²⁹Si in the d5/2–s1/2–d3/2 shell model with a contact force, spin 5/2

²⁹Si is modelled as six protons and seven neutrons outside an inert ¹⁶O core, in the finite basis of the orbits 0d5/2, 1s1/2 and 0d3/2 at ε = 0, 0.9 and 5.1 MeV. They interact only through the contact force −C b³ δ(r₁ − r₂), for oscillator orbitals of length b, with C = 40 MeV for pairs of isospin 0 and 50 MeV for isospin 1. Bound E, the lowest of the 12,878 levels with spin I = 5/2.

Bounds are rounded outwards (lower ones down, upper ones up). Gaps come from the printed numbers, and each set of other percentages is rounded to sum to 100%, counting any unlisted rest.

Diagonal elements of the interaction V, in MeV:
d5/2–d5/2, J = 0…5: −2.50, −1.09, −0.57, −0.61, −0.24, −0.95
d5/2–s1/2, J = 2, 3: −0.32, −0.79 (T = 0) and −0.60, 0 (T = 1)
d5/2–d3/2, J = 1…4: −2.40, −0.95, −0.50, −0.95 (T = 0) and 0, −0.29, 0, −0.95 (T = 1)
s1/2–s1/2, J = 0, 1: −2.03, −1.63
s1/2–d3/2, J = 1, 2: −0.79, −0.48 (T = 0) and 0, −0.40 (T = 1)
d3/2–d3/2, J = 0…3: −1.67, −0.80, −0.33, −0.80
Between J = 0 pairs in d5/2, s1/2, d3/2, V ≈ [−2.50, −0.86, −2.04; −0.86, −2.03, −0.70; −2.04, −0.70, −1.67].

Average over all determinants of protons (d5/2)⁶, neutrons (d5/2)⁶ (s1/2)¹. Pair counts times means of the unrounded V, isospin 0 then 1, are 21·(−0.8572) + 45·(−0.5000) for d5/2–d5/2 and 3·(−0.5953) + 9·(−0.2480) for d5/2–s1/2. With Σε = 0.9, this centroid, taken without regard to spin, is −43.62.

H is the sum over 78 pairs of V + (ε₁ + ε₂)/12, whose lowest eigenvalues, with their (J, T), are at least −4.360 (0, 1), −3.416 (1, 0), −1.588 (2, 1) and −1.396 (0, 1). So E ≥ 78·(−4.360) ≥ −340.08. By Sasaki's bound one pair state holds at most (13 − 1)/2 = 6 pairs, so filling the multiplets gives E ≥ 18·(−4.360) + 18·(−3.416) + 42·(−1.588) ≥ −206.67.

Minimizing ⟨H⟩ over two-body density matrices that obey necessary conditions gives a lower bound. Coupled to good angular momentum, the matrix has 63 entries, with ⟨I²⟩ = 35/4 (which fixes the spin only on average) and ⟨T²⟩ ≥ 3/4. D, Q and G require ⟨O†O⟩ ≥ 0 for O = aa, a†a† and a†a, and T1 and T2 require ⟨O†O + OO†⟩ ≥ 0 for a†a†a† and a†a†a, in blocks labelled by the rank and isospin of O. Where a row's optimum clearly violates a block not yet imposed, one is named.
conditions | blocks, largest size | E ≥ | gap | violated eigenvalue | time
D | 10, 5 | −229.41 | 5047% | G(1, 0): −13 | 30 ms
DQ | 20, 5 | −159.49 | 3110% | G(1, 0): −4.5 | 50 ms
DG | 22, 8 | −53.08 | 162% | Q(3, 0): −0.20 | 80 ms
DQG | 32, 8 | −52.30 | 140% | T2(3/2, 1/2): −0.14 | 90 ms
+T1 | 45, 22 | −51.38 | 115% | T2(3/2, 1/2): −0.081 | 0.2 s
+T2 | 60, 66 | −50.07 | 79% | – | 1 s
From above, diagonalization (64,299 states, 12 s) gives −47.23. So −50.07 ≤ E ≤ −47.23 MeV, with the lower bound from the +T2 row, whose own certificate isn't printed. Gaps to that upper bound are shares of 3.61 MeV, the trial state's gain below the centroid.

In the trial state, the DQG certificate's squares make up its gap of 5.07 MeV (G 81%, Q 14%, D 5%). Of its 12 G blocks, these matter most. Listed, from unrounded values, are the lowest eigenvalue at the DQ optimum, the MeV lost if the block is dropped, its squares' value in the trial state, and the main transitions in its leading square.
block | eigenvalue | loss | value | transitions
(1, 0) | −4.50 | 13 | 0.41 | 47% d3/2→d5/2, 29% d3/2→d3/2, 12% s1/2→s1/2
(1, 1) | −2.09 | 5.0 | 0.97 | 52% d3/2→d5/2, 21% d5/2→d5/2, 11% s1/2→s1/2
(3, 0) | −3.85 | 3.2 | 0.96 | 53% d3/2→d5/2, 28% d3/2→d3/2, 15% d5/2→d5/2
(2, 0) | −4.16 | 1.9 | 0.61 | 54% d3/2→s1/2, 21% s1/2→d5/2, 13% d5/2→s1/2
(2, 1) | −1.07 | 0.40 | 0.37 | 41% d3/2→d5/2, 24% d3/2→s1/2, 14% d3/2→d3/2
(4, 0) | −1.97 | 0.39 | 0.24 | 83% d3/2→d5/2, 17% d5/2→d3/2
(3, 1) | −0.98 | 0.063 | 0.39 | 32% d3/2→d5/2, 23% d5/2→d5/2, 19% d3/2→d3/2
(0, 1) | −2.01 | 0.0092 | 0.13 | 93% s1/2→s1/2, 5% d3/2→d3/2

The orbits' occupations (uncertified), and the number of pairs in the fullest J = 0 isotriplet:
optimum | d5/2 | s1/2 | d3/2 | pairs
DQ | 6.64 | 2.00 | 4.36 | 35.60
DQG | 9.04 | 2.61 | 1.35 | 3.32
+T1 | 9.00 | 2.80 | 1.20 | 3.39
+T2 | 9.32 | 2.83 | 0.86 | 3.24
diagonalization | 8.92 | 3.54 | 0.54 | 2.98

With ⟨H⟩ ≤ −47.23 added, the last rung proves that the lowest state has, on average, 7.30 to 11.38 nucleons in d5/2, 0.46 to 4.00 in s1/2 and 0.03 to 2.52 in d3/2. So d5/2 holds at least 0.62 fewer than the 12 of simple filling.